A two-dimensional donor in a disc with a magnetic field: hypervirial bounds

In effective atomic units, H = ½(−i∇ + A)² − 1/r acts in the 2D continuum region r < 5, with ψ = 0 at r = 5. The vector potential A_φ = 0.125r describes a uniform field B = 0.25. States go as e^(imφ). Use moments of the density to locate E, the lowest level with m = 1, and its force on the wall at r = R = 5, meaning −∂E/∂R at fixed potential. Levels are counted within that sector.

Bounds, including intermediate ones, are rounded outwards (lower ones down, upper ones up), and the e at which the search starts is rounded down. Gaps come from the printed numbers.

Here ½(m/r + A_φ)² = 0.5/r² + 0.125 + 0.0078125r². With r = 5x and e = 50E, u = √r × (radial function) obeys −u″ + Qu = eu, where Q = (3/4)/x² − 10/x + 25/4 + (625/64)x². Let ∫u² dx = 1 and w = u′(1)². For g(0) = 0, the commutator with g∂ + ∂g gives ⟨Dg⟩ = g(1)w, where Dg = ½g‴ + 2(e − Q)g′ − Q′g. So
  g = x: w = 2e + 10⟨1/x⟩ − 25/2 − (625/16)⟨x²⟩
  g = x²: w = 4e⟨x⟩ − (3/2)⟨1/x⟩ + 30 − 25⟨x⟩ − (1875/32)⟨x³⟩
  g = x³: w = 6e⟨x²⟩ + 50⟨x⟩ − (75/2)⟨x²⟩ − (625/8)⟨x⁴⟩
  g = x⁴: w = 8e⟨x³⟩ + (15/2)⟨x⟩ + 70⟨x²⟩ − 50⟨x³⟩ − (3125/32)⟨x⁵⟩
  g = x⁵: w = 10e⟨x⁴⟩ + 24⟨x²⟩ + 90⟨x³⟩ − (125/2)⟨x⁴⟩ − (1875/16)⟨x⁶⟩
  g = x⁶: w = 12e⟨x⁵⟩ + (105/2)⟨x³⟩ + 110⟨x⁴⟩ − 75⟨x⁵⟩ − (4375/32)⟨x⁷⟩
  g = x⁷: w = 14e⟨x⁶⟩ + 96⟨x⁴⟩ + 130⟨x⁵⟩ − (175/2)⟨x⁶⟩ − (625/4)⟨x⁸⟩
  g = x⁸: w = 16e⟨x⁷⟩ + (315/2)⟨x⁵⟩ + 150⟨x⁶⟩ − 100⟨x⁷⟩ − (5625/32)⟨x⁹⟩
If Dg > 0 inside and g(1) ≤ 0, the two sides have opposite signs, so no level has that e. Dg is linear in e, so checking two energies excludes all between. The windows below are placed knowing the levels, from local-energy bounds.

The terms 0.125 + 0.0078125r² are at least 0.125. Removing the wall at r = 5 lowers every level, to the Coulomb level n = 1 + 1/2 = 3/2, so E ≥ −1²/(2·1.5²) + 0.125 ≥ −0.09723. The search therefore starts at e = −5.

g = 3x + 19x² − 192x³ + 508x⁴ − 620x⁵ + 363x⁶ − 81x⁷ has g(1) = 0 and
  x·Dg = e(6x + 76x² − 1152x³ + 4064x⁴ − 6200x⁵ + 4356x⁶ − 1134x⁷) + 3/2 + (1065/2)x − 6265x² + (444205/16)x³ − (2024185/32)x⁴ + 85904x⁵ − (698915/8)x⁶ + (318975/4)x⁷ − (1588125/32)x⁸ + (50625/4)x⁹.
At e = −5 that is 3/2 + (1005/2)x − 6645x² + (536365/16)x³ − (2674425/32)x⁴ + 116904x⁵ − (873155/8)x⁶ + (341655/4)x⁷ − (1588125/32)x⁸ + (50625/4)x⁹, which stays above 1.1 on 0 < x < 1, coming closest near x = 0.24.
At e = −4 that is 3/2 + (1017/2)x − 6569x² + (517933/16)x³ − (2544377/32)x⁴ + 110704x⁵ − (838307/8)x⁶ + (337119/4)x⁷ − (1588125/32)x⁸ + (50625/4)x⁹, which stays above 0.2 on 0 < x < 1, coming closest near x = 0.26.
This excludes −5 ≤ e ≤ −4.

g = 2x + 13x² − 225x³ + 825x⁴ − 1445x⁵ + 1383x⁶ − 703x⁷ + 150x⁸ has g(1) = 0 and
  x·Dg = e(4x + 52x² − 1350x³ + 6600x⁴ − 14450x⁵ + 16596x⁶ − 9842x⁷ + 2400x⁸) + 1/2 + 365x − (10775/2)x² + (251435/8)x³ − (3182535/32)x⁴ + (1540261/8)x⁵ − (8065805/32)x⁶ + (4053575/16)x⁷ − (6530625/32)x⁸ + (439375/4)x⁹ − (421875/16)x¹⁰.
At e = −4 that is 1/2 + 349x − (11191/2)x² + (294635/8)x³ − (4027335/32)x⁴ + (2002661/8)x⁵ − (10190093/32)x⁶ + (4683463/16)x⁷ − (6837825/32)x⁸ + (439375/4)x⁹ − (421875/16)x¹⁰, which stays above 0.49 on 0 < x < 1, coming closest near x = 0.
At e = −2 that is 1/2 + 357x − (10983/2)x² + (273035/8)x³ − (3604935/32)x⁴ + (1771461/8)x⁵ − (9127949/32)x⁶ + (4368519/16)x⁷ − (6684225/32)x⁸ + (439375/4)x⁹ − (421875/16)x¹⁰, which stays above 0.057 on 0 < x < 1, coming closest near x = 0.49.
This excludes −4 ≤ e ≤ −2.

g = 2x − 45x² + 256x³ − 602x⁴ + 691x⁵ − 388x⁶ + 86x⁷ has g(1) = 0 and
  x·Dg = e(4x − 180x² + 1536x³ − 4816x⁴ + 6910x⁵ − 4656x⁶ + 1204x⁷) + 175/2 − 1375x + 9410x² − (281873/8)x³ + (2385815/32)x⁴ − (195223/2)x⁵ + (1585105/16)x⁶ − (1416025/16)x⁷ + (424375/8)x⁸ − (26875/2)x⁹.
At e = 9 that is 175/2 − 1339x + 7790x² − (171281/8)x³ + (998807/32)x⁴ − (70843/2)x⁵ + (914641/16)x⁶ − (1242649/16)x⁷ + (424375/8)x⁸ − (26875/2)x⁹, which stays above 0.51 on 0 < x < 1, coming closest near x = 0.51.
At e = 12 that is 175/2 − 1327x + 7250x² − (134417/8)x³ + (536471/32)x⁴ − (29383/2)x⁵ + (691153/16)x⁶ − (1184857/16)x⁷ + (424375/8)x⁸ − (26875/2)x⁹, which stays above 0.21 on 0 < x < 1, coming closest near x = 0.59.
This excludes 9 ≤ e ≤ 12.

Local-energy bounds show that the lowest level is the only one between e = −2 and 9, with the next Δ ≈ 31.9 higher. For each degree of g, linear programs extend chains of excluded windows inwards from those two values until the steps become small, each aimed part of the way to the known level and checked exactly. On what is left, any g with g(1) = 1 puts w between the extremes of Dg.
degree | new windows | e ≥ | e ≤ | gap/Δ | w ≥ | w ≤ | seconds
4 | 0 | −2 | 9 | 0.34 | 0 | 22 | 0.04
6 | 0 | −2 | 9 | 0.34 | 4 | 21 | 0.06
8 | 11 | −1.5 | 0.4 | 0.060 | 6.3 | 8.1 | 0.2
10 | 18 | −0.78 | −0.31 | 0.015 | 7.01 | 7.47 | 0.5
12 | 16 | −0.67 | −0.39 | 0.0088 | 7.12 | 7.39 | 0.6
14 | 6 | −0.59 | −0.43 | 0.0050 | 7.20 | 7.35 | 0.4
16 | 7 | −0.515 | −0.456 | 0.0018 | 7.270 | 7.327 | 0.5
The best of these give −0.0103 ≤ E ≤ −0.0091, and the force w/(2R³) = w/250 lies between 0.02908 and 0.02931.

The eigenfunction has e ≈ −0.468, ⟨1/x⟩ ≈ 2.902, ⟨x⟩ ≈ 0.4269 and ⟨x²⟩ ≈ 0.2116 (uncertified), so the first relation reads w ≈ −0.936 + 29.020 − 12.500 − 8.266 ≈ 7.32.